Testing the harmonic approximation for a soft Coulomb potential on the line

(a) A particle on the line has H = −d²/dx² + V with V = −1/√(1 + x²) (ħ²/2m = 1). E₀ is its lowest energy. Let C be the estimate of E₀ from the harmonic approximation at the minimum of V. Prove or refute the claim E₀ ≥ C.
(b) As in (a), with V = −10/√(1 + x²).
(c) As in (a), with V = −16/√(1 + x²).

Bounds are rounded outwards (lower ones down, upper ones up), and in the proof C is rounded towards E₀. Gaps and percentages come from the rounded numbers as printed.

(a) The ground state has no node, so work among even states. Put y = 1/√(1 + x²) ∈ (0, 1], so that y′ = −xy³, x² = 1/y² − 1 and V = −y.

V is least at x = 0, where V ≈ −1 + (1/2)x², a 1-dimensional oscillator. So C = −1 + √(1/2) = √2/2 − 1 > −0.293.

Take ψ = φ = y, so that ψ′/φ = −xy². Averaging over the normalized φ², ⟨yⁿ⁺²⟩/⟨yⁿ⟩ = (n + 1)/(n + 2) and ⟨y⟩ = 2/π (a ratio of beta functions), so ⟨y⟩ = 2/π, ⟨y²⟩ = 1/2 and ⟨y⁴⟩ = 3/8. Then
  kinetic = ⟨y² − y⁴⟩ = 1/2 − 3/8 = 1/8
  potential = ⟨−y⟩ = −2/π
and E₀ ≤ 1/8 − 2/π < −0.511. That is less than C, so the claim is false.

A valid lower bound. For real W(x), integrating ‖ψ′ + Wψ‖² by parts gives H = A†A + U, with A = d/dx + W and U = V + W′ − W². As A†A ≥ 0, E₀ ≥ inf U, and a number lies under U if the difference can be written with no negative term. With W = axy, U = −a² − y + a²y² + ay³, and inf U is largest near a = 0.439. For W = xy/2,
  W′ = y³/2 and W² = 1/4 − y²/4
  U = −1/4 − y + y²/4 + y³/2
  U + 71/108 = 11/27 − y + y²/4 + y³/2 = (y − 2/3)²(11/12 + y/2) ≥ 0
so E₀ ≥ −71/108 > −0.658.

So −0.658 ≤ E₀ ≤ −0.511, a gap of 36% of the zero-point energy (0.412). Numerically (uncertified) E₀ ≈ −0.5881. On the same scale the lower bound misses it by 17%, and the upper by 19%. C ≈ −0.2929 lies above the numerical E₀ by 72% of that scale.

(b) Put y = 1/√(1 + x²) ∈ (0, 1], so that y′ = −xy³, x² = 1/y² − 1 and V = −10y.

V is least at x = 0, where V ≈ −10 + 5x², a 1-dimensional oscillator. So C = −10 + √5 > −7.764.

Take ψ = φ = y³, so that ψ′/φ = −3xy². Averaging over the normalized φ², ⟨yⁿ⁺²⟩/⟨yⁿ⟩ = (n + 5)/(n + 6) and ⟨y⟩ = 128/(45π) (a ratio of beta functions), so ⟨y⟩ = 128/(45π), ⟨y²⟩ = 5/6 and ⟨y⁴⟩ = 35/48. Then
  kinetic = ⟨9y² − 9y⁴⟩ = 15/2 − 105/16 = 15/16
  potential = ⟨−10y⟩ = −256/(9π)
and E₀ ≤ 15/16 − 256/(9π) < −8.116. That is less than C, so the claim is false.

A valid lower bound. With W = axy, U = −a² − 10y + a²y² + ay³, and inf U is largest near a = 1.79. For W = 7xy/4,
  W′ = 7y³/4 and W² = 49/16 − 49y²/16
  U = −49/16 − 10y + 49y²/16 + 7y³/4
  U + 831/100 = 2099/400 − 10y + 49y²/16 + 7y³/4 = (y − 9/10)²(6571/2480 + 7y/4) + (2209/620)(y − 877/940)² ≥ 0
so E₀ ≥ −831/100 = −8.31.

So −8.310 ≤ E₀ ≤ −8.116, a gap of 11% of the zero-point energy (1.81). Numerically (uncertified) E₀ ≈ −8.1931. On the same scale the lower bound misses it by 6.5%, and the upper by 4.3%. C ≈ −7.7639 lies above the numerical E₀ by 24% of that scale.

(c) Put y = 1/√(1 + x²) ∈ (0, 1], so that y′ = −xy³, x² = 1/y² − 1 and V = −16y.

V is least at x = 0, where V ≈ −16 + 8x², a 1-dimensional oscillator. So C = −16 + √8 = 2√2 − 16 > −13.172.

Take ψ = φ = y³, so that ψ′/φ = −3xy². Averaging over the normalized φ², ⟨yⁿ⁺²⟩/⟨yⁿ⟩ = (n + 5)/(n + 6) and ⟨y⟩ = 128/(45π) (a ratio of beta functions), so ⟨y⟩ = 128/(45π), ⟨y²⟩ = 5/6 and ⟨y⁴⟩ = 35/48. Then
  kinetic = ⟨9y² − 9y⁴⟩ = 15/2 − 105/16 = 15/16
  potential = ⟨−16y⟩ = −2048/(45π)
and E₀ ≤ 15/16 − 2048/(45π) < −13.549. That is less than C, so the claim is false.

A valid lower bound. With W = axy, U = −a² − 16y + a²y² + ay³, and inf U is largest near a = 2.35. For W = 7xy/3,
  W′ = 7y³/3 and W² = 49/9 − 49y²/9
  U = −49/9 − 16y + 49y²/9 + 7y³/3
  U + 55/4 = 299/36 − 16y + 49y²/9 + 7y³/3 = (y − 11/12)²(83/9 + 7y/3) + (1 − y)(239/432 − y/2) + 1/324 ≥ 0
so E₀ ≥ −55/4 = −13.75.

So −13.750 ≤ E₀ ≤ −13.549, a gap of 8.4% of the zero-point energy (2.38). Numerically (uncertified) E₀ ≈ −13.6219. On the same scale the lower bound misses it by 5.4%, and the upper by 3.1%. C ≈ −13.1716 lies above the numerical E₀ by 19% of that scale.